Rydberg blockade on a 20-site patch of the triangular lattice, at detuning Δ = 3

20 atoms sit on a triangular grid of spacing 1 (dots are empty):
   1   2   3   4
 5   6   7   8   9
  10  11  12  13
14  15  16  17  18
   .  19  20   .
A radius of 1.3 blockades 43 pairs. No such pair may be doubly excited. In units of half the Rabi frequency, H = −Σ σˣᵢ − Δk on the allowed configurations, where k counts excited atoms and Δ = 3. Bound the lowest energy E₀.

Bounds, including those on Hψ/ψ, ⟨k⟩ and the cliques' levels, are rounded outwards (lower ones down, upper ones up). Widths come from the printed bounds.

Keeping the blockade only inside the cliques {1,5,6}, {2,3}, {4,8,9}, {7,11,12}, {10,14,15}, {13,17,18}, {16,19,20} enlarges the space, which can only lower the energy. Each clique is then a superatom whose drive grows as √size, with lowest level −(3 + √(9 + 4×3))/2 > −3.792 and −(3 + √(9 + 4×2))/2 > −3.562, so E₀ ≥ −6×3.792 − 3.562 = −26.314.

Off-diagonal elements are ≤ 0, so E₀ ≥ min Hψ/ψ for any ψ > 0 (Barta). The N(k) configurations with k excitations leave at most F(k) atoms free to be excited. Take ψ = 1.26ᵏ. Then Hψ/ψ (last column) is lowest for an excited set that leaves the most free:
k | N | such a set | its free atoms | F | −k/1.26 − 3k − 1.26F ≥
0 | 1 | {} | {1…20} | 20 | −25.2
1 | 20 | {14} | {1…9,11,12,13,16…20} | 17 | −25.22
2 | 147 | {5,14} | {2,3,4,7,8,9,11,12,13,16…20} | 14 | −25.23
3 | 504 | {2,5,14} | {4,8,9,11,12,13,16…20} | 11 | −25.25
4 | 849 | {1,3,9,18} | {10,11,12,14,15,16,19,20} | 8 | −25.26
5 | 691 | {2,5,11,14,19} | {4,8,9,13,17,18} | 6 | −26.53
6 | 255 | {1,3,9,12,18,20} | {10,14,15} | 3 | −26.55
7 | 34 | {1,3,9,10,12,18,19} | {} | 0 | −26.56
So this ψ gives E₀ ≥ −26.56. From above, ψ = 2.9ᵏ weights the rows by N×8.41ᵏ, mostly k = 4 (1.9%), k = 5 (12.9%), k = 6 (40.1%) and k = 7 (45.0%). The unrounded weights give ⟨k⟩ ≥ 6.278, so E₀ ≤ −(3 + 2/2.9)⟨k⟩ ≤ −23.16.

Now let ψ be any function of k. Barta gives E₀ ≥ −26.42 if every ratio r(k) = ψ(k+1)/ψ(k) has F(k)r(k) ≤ 26.42 − 3k − k/r(k−1). Rounding each down:
  r(0) = 26.42/20 → 1.321
  r(1) = (26.42 − 3 − 1/1.321)/17 → 1.333
  r(2) = (26.42 − 6 − 2/1.333)/14 → 1.351
  r(3) = (26.42 − 9 − 3/1.351)/11 → 1.381
  r(4) = (26.42 − 12 − 4/1.381)/8 → 1.44
  r(5) = (26.42 − 15 − 5/1.44)/6 → 1.324
  r(6) = (26.42 − 18 − 6/1.324)/3 → 1.296
and finally 26.42 − 21 − 7/1.296 ≈ 0.019 ≥ 0. This is a tridiagonal eigenproblem with squared off-diagonals (k+1)F(k) = 20, 34, 42, 44, 40, 36, 21. Rayleigh's upper bound replaces F(k) by its mean (k+1)N(k+1)/N(k), giving 20, 2²×147/20 ≈ 29.4, 3²×504/147 ≈ 30.9, 4²×849/504 ≈ 27.0, 5²×691/849 ≈ 20.3, 6²×255/691 ≈ 13.3, 7²×34/255 ≈ 6.53.

Or each excited atom brings its own factor:
atoms | neighbours | factor | true occupation ≈
14, 18 | 14: {10,15} | 1.57 | 0.82
1, 4 | 1: {2,5,6} | 1.15 | 0.14
5, 9 | 5: {1,6,10} | 1.57 | 0.68
19, 20 | 19: {15,16,20} | 1.59 | 0.43
2, 3 | 2: {1,3,6,7} | 1.59 | 0.44
10, 13 | 10: {5,6,11,14,15} | 1.15 | 0.01
15, 17 | 15: {10,11,14,16,19} | 1.15 | 0.06
6, 8 | 6: {1,2,5,7,10,11} | 1.15 | 0.05
7 | 7: {2,3,6,8,11,12} | 0.45 | 0.001
11, 12 | 11: {6,7,10,12,15,16} | 1.59 | 0.43
16 | 16: {11,12,15,17,19,20} | 0.45 | 0.001
Of the 2501 configurations, none is worse than the first of these three:
  {1,4,7,10,13,16} excited, none free: −18 − 4/1.15 − 2/0.45 ≥ −25.923
  none excited, all free: −8×1.15 − 6×1.59 − 4×1.57 − 2×0.45 ≥ −25.920
  {2,5,11,14,19} excited, {4,8,9,13,17,18} free: −15 − 3/1.59 − 2/1.57 − 4×1.15 − 2×1.57 ≥ −25.901
So E₀ ≥ −25.923, against −26.56 with one factor.

Barta's and Rayleigh's bounds, each optimized separately, with parameters counted after symmetry and widths relative to the 3.2859 that driving provably gains below −21:
  ψ(k), from the two tridiagonal eigenvalues (7 parameters): [−26.4133, −23.2024], 97.7%
  a factor per excited atom (11 parameters): [−25.9038, −24.1426], 54%
  × a function of k (17 parameters): [−25.6513, −24.1442], 46%
  × a factor per free atom (27 parameters, 0.3 s): [−24.6724, −24.2562], 13%
  × pair factors at distance 2 in the blockade graph (55 parameters, 1 s): [−24.5073, −24.2684], 7.3%
  eigenvector (all 2501 configurations): [−24.2860, −24.2859]

Eigenvectors also give E₀ ≥ −22.7641 at Δ = 2.75 and −25.8336 at 3.25. By concavity in Δ, the ground state's ⟨k⟩ lies between 4(24.2859 − 22.7641) = 6.0872 and 4(25.8336 − 24.2859) = 6.1908. So a measurement finds one of the 34 maximum independent sets with probability ≥ ⟨k⟩ − 6 ≥ 0.0872 (numerically 0.40).